Lehmann's bounds on four ¹Σ⁺ levels of LiH₅⁶⁺ (line, R = 1.5 bohr)

Two electrons move in the continuum around fixed nuclei: Li, H(1), H(2), H(3), H(4) and H(5) lie on a line in that order, with spacing R, where R = 1.5. In atomic units Ĥ = h₁ + h₂ + 1/r₁₂, with h = −∇²/2 − 3/r_Li − 1/r_H(1) − 1/r_H(2) − 1/r_H(3) − 1/r_H(4) − 1/r_H(5). Energies omit the nuclear repulsion, 4·1/1.5 + 3/1.5 + 3·1/3 + 3/3 + 2·1/4.5 + 3/4.5 + 1/6 + 3/6 + 3/7.5 ≈ 8.844. The point group is C∞v, of whose rotations about the z axis only multiples of 45° are used to sort the states. In the sector ¹Σ⁺ (totally symmetric), the levels are E₀ ≤ E₁ ≤ …, with each multiplet counted once. Enclose the lowest few together.

Energy bounds are rounded outwards (lower ones and ρ down, upper ones up), and certified gaps are rounded up. Heights above E₀ and their percentages come from the printed bounds.

The states of h below −1.58 are counted by the eigenvalues above 1 of its Birman–Schwinger kernel. Expanding that in 2310 Sturmians, with a bound on the rest, shows that eigenvalue number 18 is at most 0.988, so there are only 17: 9×σ + 3×π + δ. Gaussian orbitals |i⟩ approximate those, and π + 5×σ more allow for correlation. Bounds on their residuals prove h ≥ Σ eᵢ|i⟩⟨i| − 1.58(1 − P), where P projects on all 24. These are the main ones used below, with their radius about the centre of charge, their mean inverse distance from each kind of centre (which shows where they sit) and their e:

orbital | √⟨r²⟩ | ⟨1/r_Li⟩ | ⟨1/r_H(1)⟩ | ⟨1/r_H(2)⟩ | ⟨1/r_H(3)⟩ | ⟨1/r_H(4)⟩ | ⟨1/r_H(5)⟩ | e
1σ | 2.83 | 2.98 | 0.69 | 0.34 | 0.22 | 0.17 | 0.13 | −6.040
2σ | 1.58 | 0.61 | 1.21 | 0.87 | 0.45 | 0.26 | 0.19 | −3.565
3σ | 2.13 | 0.37 | 0.57 | 0.70 | 0.99 | 0.61 | 0.32 | −3.133
4σ | 2.88 | 0.34 | 0.47 | 0.69 | 0.58 | 0.87 | 0.51 | −2.730
5σ | 3.5 | 0.44 | 0.42 | 0.46 | 0.58 | 0.51 | 0.55 | −2.276
6σ | 3.5 | 0.68 | 0.44 | 0.37 | 0.32 | 0.26 | 0.26 | −2.248
7σ | 3.2 | 0.40 | 0.51 | 0.41 | 0.34 | 0.27 | 0.21 | −1.893

Without repulsion a configuration has its bare energy, the sum of its e. A state with an electron outside P is only known to lie above −6.040 − 1.58 = −7.620, a ceiling on every bound from these orbitals. Bazley's projection restores part of the repulsion: by Cauchy–Schwarz, 1/r₁₂ is at least the operator that is (Q r₁₂ Q)⁻¹ on a set Q of configurations and 0 elsewhere, so that replacement lowers every level.

Alone in Q, a configuration is lifted by 1/⟨r₁₂⟩, which is less than its true ⟨1/r₁₂⟩, while the others stay at their bare energies. The lowest few are:

sector | configuration | bare | ⟨r₁₂⟩ | bare + 1/⟨r₁₂⟩ | ⟨1/r₁₂⟩
¹Σ⁺ | (1σ)² | −6.040 − 6.040 = −12.080 | 0.7367 | −10.72 | 1.86
¹Σ⁺ | 1σ 2σ | −6.040 − 3.565 = −9.605 | 2.180 | −9.15 | 0.621
¹Σ⁺ | 1σ 3σ | −6.040 − 3.133 = −9.173 | 3.925 | −8.92 | 0.378
¹Σ⁺ | 1σ 4σ | −6.040 − 2.730 = −8.770 | 4.608 | −8.55 | 0.346
¹Σ⁺ | 1σ 5σ | −6.040 − 2.276 = −8.316 | 4.185 | −8.08 | 0.452
¹Σ⁺ | 1σ 6σ | −6.040 − 2.248 = −8.288 | 2.648 | −7.91 | 0.635
¹Σ⁺ | 1σ 7σ | −6.040 − 1.893 = −7.933 | 3.365 | −7.64 | 0.401

That projection supplies a ρ ≤ Eₙ. Take the lowest n Ritz functions ψ of K correlated Gaussians, with upper bounds λ and residuals r = (Ĥ − λ)ψ. If their matrix of (Ĥ − x)(Ĥ − ρ) has k negative eigenvalues, then at least k levels lie between x and ρ, so Eₙ₋ₖ > x. That is Lehmann's bound. Even with half its kinetic energy, h is certified to stay above −13.9. So with T the electrons' kinetic energy and any s > 0, Ĥ + c ≥ (T + s)/2 for c = 27.8 + s/2. Dividing the product by Ĥ + c gives a weighted bound, in which (ρ + c)μ takes the place of ‖r‖² when x is near λ, for a certified μ ≥ 2⟨r|(T + s)⁻¹|r⟩. For comparison, "one by one" estimates the gap from applying that to single functions from the top down, each taking as its ρ the better of the result for the level above and Bazley's bound on it.

¹Σ⁺ has 14·15/2 (σ⊗σ) + 4·5/2 (π⊗π) + 1·2/2 (δ⊗δ) = 116 configurations. With Q made from the lowest orbitals:

orbitals | size of Q | E₀ ≥ | E₁ ≥ | E₂ ≥ | E₃ ≥ | E₄ ≥
1 | 1 | −10.723 | −9.605 | −9.173 | −8.770 | −8.316
2 | 3 | −10.712 | −9.173 | −9.135 | −8.770 | −8.316
3 | 6 | −10.706 | −9.141 | −8.842 | −8.770 | −8.316
4 | 10 | −10.702 | −9.139 | −8.831 | −8.475 | −8.316
7 | 16 | −10.698 | −9.137 | −8.827 | −8.456 | −8.288
11 | 31 | −10.668 | −9.136 | −8.826 | −8.452 | −8.036
17 | 52 | −10.662 | −9.134 | −8.824 | −8.448 | −8.013
21 | 77 | −10.630 | −9.133 | −8.820 | −8.442 | −8.004
24 | 116 | −10.544 | −9.129 | −8.814 | −8.433 | −7.991

Take n = 4, ρ = −7.991, s = 10 and c = 32.8. In brackets is each Ritz value's gap to its weighted lower bound, with both rounded outwards:

K | λ₀ | λ₁ | λ₂ | λ₃ | seconds
8 | −10.193 (15.152) | −8.883 (9.136) | −8.517 (6.832) | −8.129 (5.307) | 0.4
16 | −10.306 (4.802) | −9.049 (3.199) | −8.702 (2.835) | −8.293 (2.821) | 0.8
32 | −10.367 (0.923) | −9.089 (1.507) | −8.767 (1.311) | −8.372 (1.515) | 1.6
64 | −10.374 (0.074) | −9.110 (0.142) | −8.788 (0.261) | −8.401 (0.628) | 4.7
128 | −10.3775 (0.0067) | −9.113 (0.023) | −8.792 (0.039) | −8.407 (0.095) | 17
256 | −10.37778 (0.00068) | −9.1136 (0.0023) | −8.7928 (0.0043) | −8.407 (0.012) | 74

At K = 256, the certified gaps compare with the estimates from the matrix's diagonal alone:

level | ‖r‖²/(ρ − λ) | unweighted gap | μ(ρ + c)/(ρ − λ) | weighted gap | one by one
E₀ | 1.09/2.38678 ≈ 0.46 | 0.85 | 6.44×10⁻⁵·24.809/2.38678 ≈ 0.00067 | 0.00068 | 0.0012
E₁ | 0.959/1.1226 ≈ 0.85 | 1.8 | 0.000101·24.809/1.1226 ≈ 0.0022 | 0.0023 | 0.0078
E₂ | 1.08/0.8018 ≈ 1.3 | 1.4 | 0.000135·24.809/0.8018 ≈ 0.0042 | 0.0043 | 0.0088
E₃ | 1.16/0.416 ≈ 2.8 | 1.6 | 0.000187·24.809/0.416 ≈ 0.011 | 0.012 | 0.011

Unweighted, λ − ‖r‖²/(ρ − λ) is lower for the top function (about −11.21) than for the first (−10.84), and counting down from ρ gives the lowest bound to E₀.

level | leading configurations (uncertified) | best enclosure | height above E₀
E₀ | (1σ)² 95% | [−10.37846, −10.37778] | —
E₁ | 1σ 2σ 71%, 1σ 3σ 27% | [−9.1159, −9.1136] | [1.26188, 1.26486] (±0.12%)
E₂ | 1σ 3σ 57%, 1σ 4σ 23% | [−8.7971, −8.7928] | [1.58068, 1.58566] (±0.16%)
E₃ | 1σ 4σ 64%, 1σ 5σ 13% | [−8.419, −8.407] | [1.95878, 1.97146] (±0.32%)